Blume–Capel model on the kagome lattice, with J₁, J₂, h and D

The infinite kagome lattice consists of the integer points (x, y) with x and y not both even, with metric R² = x² + xy + y². Each site has a spin S = 0 or ±1, and H = Σ J SᵢSⱼ + Σ D Sᵢ² − Σ h Sᵢ, counting each pair once, with couplings labelled by symmetry class.

class | R² | example | pairs per site
1 | 1 | (1,0) to (0,1) | 2
2 | 3 | (−1,0) to (0,1) | 2

Bound the ground-state energy per site, E₀, for (J₁, J₂, h, D) = (3, 1, 6, 4), (6, −2, 23, 6), (3, 1, 13, 4), (−4, 1, 1, 2), (−4, 4, 4, −1), (3, −1, 1, 2) and (5, 1, 1, 3).

With spatial averages M = ⟨S⟩, Q = ⟨S²⟩ and C = ⟨SᵢSⱼ⟩, the energy per site is E = 2J₁C₁ + 2J₂C₂ − hM + DQ. An inequality that holds in every state of a small cluster can be averaged over all the cluster's symmetry images. That makes it a linear constraint on these moments in any configuration, periodic or not. Below, a, b, c, … are the values on a cluster's sites, in order, and brackets give the classes of their pairs. Each step adds a constraint that the last optimum violates, and minimizes E again. The steps were picked from a wider search, with the final certificate known.

For (3, 1, 6, 4), E = −6M + 4Q + 6C₁ + 2C₂. Term by term, E ≥ −14 at the moments (M, Q, C₁, C₂) = (1, 0, −1, −1).
On the site a (1,0), the integer N = a has ⟨N⟩ = M and ⟨N²⟩ = Q, so N(N−1) ≥ 0 gives L₁ = −M + Q ≥ 0. It was −1 at the last optimum; now linear programming gives E ≥ −10 at (1, 1, −1, −1).
On (1,0), (0,1) [in class 1], (a+b)(a+b−1) ≥ 0 gives L₂ = −M + Q + C₁ ≥ 0. It was −1; now E ≥ −4 at (1, 1, 0, −1).
On the equilateral triangle a (1,−1), b (−1,0), c (0,1) [all pairs in class 2], (a+b+c−1)(a+b+c−2) ≥ 0 gives L₃ = 2 − 9M + 3Q + 6C₂ ≥ 0. It was −10; now E ≥ −11/3 at (0, 1, −1, −5/6).
On (1,0), (0,1), (1,1) [all pairs in class 1], (a+b+c)(a+b+c−1) ≥ 0 gives L₄ = −M + Q + 2C₁ ≥ 0. It was −1; now E ≥ −2/3 at (1, 1, 0, 2/3).
The certificate is E + 2/3 = (1/3)L₃ + 3L₄, in which no term is negative. From above, a search of periodic cells suggests S = −1 where x ≡ 0 mod 2; otherwise S = +1 (3-site cell). Per cell SᵢSⱼ sums to −2 over 6 and −2 over 6 pairs, and the moments are (1/3, 1, −1/3, −1/3), so E₀ = −2/3.
Relative to the ordering energy (a uniformly random configuration’s energy minus this one’s), 8/3 + 2/3 = 10/3, the gap went 400%, 280%, 100%, 90%, 0, and dropping one constraint reopens it to 100% (L₃) or 90% (L₄).

For (6, −2, 23, 6), E = −23M + 6Q + 12C₁ − 4C₂. With L₁ to L₄, E ≥ −21 at (1, 1, 0, 1).
On the sites of L₂, (a+b−1)(a+b−2) ≥ 0 gives L₅ = 1 − 3M + Q + C₁ ≥ 0. It was −1; now E ≥ −71/5 at (3/5, 1, −1/5, 1).
On the sites of L₂, −a − b + ab ≥ −1 in all 3² states, so L₆ = 1 − 2M + C₁ ≥ 0. It was −2/5; now E ≥ −25/2 at (1/2, 1/2, 0, 1).
On (−1,0), (0,1) [in class 2], (b−a)(b−a−1) ≥ 0 gives L₇ = Q − C₂ ≥ 0. It was −1/2; now E ≥ −21/2 at (1/2, 1/2, 0, 1/2).
On the sites of L₄, (a+b+c−1)(a+b+c−2) ≥ 0 gives L₈ = 2 − 9M + 3Q + 6C₁ ≥ 0. It was −1; now E ≥ −10 at (2/3, 2/3, 1/3, 2/3).
The certificate is E + 10 = (1/2)L₁ + 9L₆ + 4L₇ + (1/2)L₈. Take S = 0 where x − y ≡ 0 mod 3; otherwise S = +1 (9-site √3×√3 cell). Per cell SᵢSⱼ sums to 6 over 18 and 12 over 18 pairs, which matches the optimum, so E₀ = −10.
Relative to the ordering energy, 4 + 10 = 14, the gap went 79%, 30%, 18%, 3.6%, 0, and dropping one constraint reopens it to 13% (L₆), 9.5% (L₇) or 3.6% (L₈). Dropping just L₁ costs nothing. For general couplings the multipliers are (2J₂ + h + D − 4J₁)/2 on L₁, h − 2J₁ − 2J₂ − D on L₆, −2J₂ on L₇ and (4J₁ + 2J₂ − h + D)/6 on L₈. Varying h alone, the proof holds for 22 ≤ h ≤ 26. Below 22 the structure is beaten by S = −1 where x − y ≡ 0 mod 3; otherwise S = +1 (9-site √3×√3 cell), with moments (1/3, 1, −1/3, 1). Above 26 it is beaten by S = +1 everywhere, with moments (1, 1, 1, 1).

For (3, 1, 13, 4), E = −13M + 4Q + 6C₁ + 2C₂. With L₁ to L₈, E ≥ −10/3 at (2/3, 2/3, 1/3, 1/3).
The certificate is E + 10/3 = (1/2)L₁ + (1/3)L₃ + L₆ + (5/6)L₈. Take S = 0 where x ≡ 0 mod 2; otherwise S = +1 (3-site cell). Per cell SᵢSⱼ sums to 2 over 6 and 2 over 6 pairs, which matches the optimum, so E₀ = −10/3.
Relative to the ordering energy, 8/3 + 10/3 = 6, dropping one constraint reopens the gap to 44% (L₃), 1.9% (L₆) or 14% (L₈). Dropping just L₁ costs nothing. As C₂ = 1/3 − L₁ + (1/6)L₃ − L₆ + (1/6)L₈, any configuration within ε of E₀ has 1/3 − 2ε ≤ C₂ ≤ 1/3 + (1/2)ε.

For (−4, 1, 1, 2), E = −M + 2Q − 8C₁ + 2C₂. With L₁ to L₈, E ≥ −86/9 at (−4/9, 0, 1, −1).
On the sites of L₇, (a+b)(a+b−1) ≥ 0 gives L₉ = −M + Q + C₂ ≥ 0. It was −5/9; now E ≥ −9 at (−1, 0, 1, −1).
On the sites of L₇, (a+b)(a+b+1) ≥ 0 gives L₁₀ = M + Q + C₂ ≥ 0. It was −2; now E ≥ −8 at (0, 0, 1, 0).
On (1,0), (−1,1), (0,1) [ac, bc in class 1; ab in 2], (a+b−c)(a+b−c−1) ≥ 0 gives L₁₁ = −M + 3Q − 4C₁ + 2C₂ ≥ 0. It was −4; now E ≥ −5 at (1, 1, 1, 1).
The certificate is E + 5 = L₁₁ + (1 − Q) + 4(1 − C₁). Take S = +1 everywhere. Per cell SᵢSⱼ sums to 6 over 6 and 6 over 6 pairs, which matches the optimum, so E₀ = −5.
Relative to the ordering energy, 4/3 + 5 = 19/3, the gap went 72%, 63%, 47%, 0, and dropping one constraint reopens it to 47% (L₁₁). For general couplings the multipliers are J₂ on L₁₁, h − J₂ on (1 − M), 3J₂ − D on (1 − Q) and −2J₁ − 4J₂ on (1 − C₁). Varying h alone, the proof holds for h ≥ 1.

For (−4, 4, 4, −1), E = −4M − Q − 8C₁ + 8C₂. With L₁ to L₁₁, E ≥ −53/5 at (−1/15, 1, 3/10, −14/15).
On the sites of L₃, (a+b+c)(a+b+c−1) ≥ 0 gives L₁₂ = −M + Q + 2C₂ ≥ 0. It was −4/5; now E ≥ −9 at (1/3, 1, 1/2, −1/3).
On the sites of L₁₁, ab − ac − bc ≥ −1 in all 3³ states, so L₁₃ = 1 − 2C₁ + C₂ ≥ 0. It was −1/3; now E ≥ −23/3 at (1/3, 1, 1/3, −1/3).
The certificate is E + 23/3 = (1/3)L₃ + L₁₂ + 4L₁₃ + 3(1 − Q). Take S = −1 where y ≡ 1 mod 4; otherwise S = +1 (6-site cell). Per cell SᵢSⱼ sums to 4 over 12 and −4 over 12 pairs, which matches the optimum, so E₀ = −23/3.
Relative to the ordering energy, −2/3 + 23/3 = 7, the gap went 42%, 19%, 0, and dropping one constraint reopens it to 11% (L₃), 11% (L₁₂) or 19% (L₁₃). The simpler choice of S = +1 everywhere has moments (1, 1, 1, 1), so the certificate's nonzero terms are L₃ = 2 and L₁₂ = 2, and it lies (1/3)·2 + 2 = 8/3 above the lower bound.

For (3, −1, 1, 2), E = −M + 2Q + 6C₁ − 2C₂. With L₁ to L₁₃, E ≥ −5 at (−1, 1, −1, 1).
On the sites of L₄, (a+b+c)(a+b+c+1) ≥ 0 gives L₁₄ = M + Q + 2C₁ ≥ 0. It was −2; now E ≥ −3 at (0, 1, −1/2, 1).
On the sites of L₄, ab + ac + bc ≥ −1 in all 3³ states, so L₁₅ = 1 + 3C₁ ≥ 0. It was −1/2; now E ≥ −7/3 at (1/3, 1, −1/3, 1).
The certificate is E + 7/3 = L₄ + L₇ + (4/3)L₁₅ + (1 − C₂). Take S = −1 where x − y ≡ 0 mod 3; otherwise S = +1 (9-site √3×√3 cell). Per cell SᵢSⱼ sums to −6 over 18 and 18 over 18 pairs, which matches the optimum, so E₀ = −7/3.
Relative to the ordering energy, 4/3 + 7/3 = 11/3, the gap went 73%, 18%, 0, and dropping one constraint reopens it to 9.1% (L₇) or 18% (L₁₅). Dropping just L₄ costs nothing. The simpler choice of S = 0 everywhere has moments (0, 0, 0, 0), so the certificate's nonzero terms are L₁₅ = 1 and 1 − C₂ = 1, and it lies (4/3)·1 + 1 = 7/3 above the lower bound.

For (5, 1, 1, 3), E = −M + 3Q + 10C₁ + 2C₂. With L₁ to L₁₅, E ≥ −2 at (0, 2/3, −1/3, −1/3).
The certificate is E + 2 = L₄ + L₁₂ + L₁₄ + 2L₁₅. Take S = −1 at (1,0); S = +1 at (1,1); otherwise S = 0, with periods (2,0), (0,2) (3-site cell). Per cell SᵢSⱼ sums to −2 over 6 and −2 over 6 pairs, which matches the optimum, so E₀ = −2.
Relative to the ordering energy, 2 + 2 = 4, dropping one constraint reopens the gap to 8.3% (L₄), 17% (L₁₂), 8.3% (L₁₄) or 25% (L₁₅). As Q = 2/3 + (1/2)L₄ + (1/2)L₁₄ − (2/3)L₁₅, any configuration within ε of E₀ has 2/3 − (1/3)ε ≤ Q ≤ 2/3 + (1/2)ε.

The searches whose results were kept took 0.3 s.